Three different atoms in a one-dimensional trap

Atoms A, B and C of masses 1, 6 and 3 move on a continuous line, each in a harmonic trap with ħ = ω = 1. Pairs repel by gδ(x − x′), with g(AB) = 2, g(AC) = 0.5 and g(BC) = 5. E is the third level of odd parity of the internal motion, without the centre of mass's ½.

Bounds are rounded outwards (lower ones down, upper ones up). Gaps come from the printed numbers.

In mass-scaled coordinates this is a plane oscillator, where a pair of reduced mass μ makes a δ line of strength γ = g√μ: 2√(6/7) = 1.8516 for AB, 0.5√(3/4) = 0.43301 for AC and 5√2 = 7.0711 for BC. Each ordering fills a wedge of angle φ, with cos²φ = (6/7) × (3/4)/1² = 9/14 (36.70°) for BAC, cos²φ = (6/7) × 2/6² = 1/21 (77.40°) for ABC and cos²φ = (3/4) × 2/3² = 1/6 (65.91°) for ACB. Free levels are 2, 2, 4, 4, 4, 4, 6, 6, …, and hard cores on all three pairs give 3 + 180°/77.40° in ABC, so 4 ≤ E ≤ 5.326.

Weinstein weakens each line by letting it act on only n Hermite modes. With G their free resolvent, each negative eigenvalue of 1/γ + G(ε) is a level lifted above ε. One mode for each line lifts this level by less than 0.01.

Rayleigh–Ritz with polynomials in each wedge's polar coordinates gives upper bounds. Gaps are relative to the shift from 4, about 0.308.
n | trial functions | lower | upper | gap | time
1 | hard cores | 4.00 | 5.33 | 432% | 0.11 s
2 | 18 | 4.30 | 4.53 | 75% | 0.12 s
4 | 60 | 4.30832 | 4.30850 | 0.058% | 0.14 s
8 | 126 | 4.3083527 | 4.3083569 | 0.0014% | 0.26 s
16 | 270 | 4.30835600 | 4.30835661 | 0.00020% | 0.50 s
So 4.30835600 ≤ E ≤ 4.30835661. Eight modes give 4.011 without AB (whose trial ⟨V⟩ is 0.184), 4.236 without AC (whose trial ⟨V⟩ is 0.069) and 4.046 without BC (whose trial ⟨V⟩ is 0.010).

The same methods enclose the other low levels of this symmetry.
level | free | bounds (lower at n = 8) | all cores hard
lowest | 2 | [2.712912, 2.712929] | 1 + 180°/77.40° ≈ 3.326 in ABC
second | 2 | [2.994629, 2.994652] | 1 + 180°/65.91° ≈ 3.731 in ACB
fourth | 4 | [4.662810, 4.662862] | 1 + 360°/77.40° ≈ 5.651 in ABC
fifth | 4 | [4.946667, 4.946748] | 3 + 180°/65.91° ≈ 5.731 in ACB
sixth | 4 | [5.145057, 5.145058] | 1 + 180°/36.70° ≈ 5.905 in BAC

Scaling all couplings:
g(AB), g(AC), g(BC) | lower at n = 16 | upper
0.2, 0.05, 0.5 | 4.0342750 | 4.0342751
1, 0.25, 2.5 | 4.1651846 | 4.1651848
4, 1, 10 | 4.5357393 | 4.5357410
20, 5, 50 | 5.265683 | 5.265711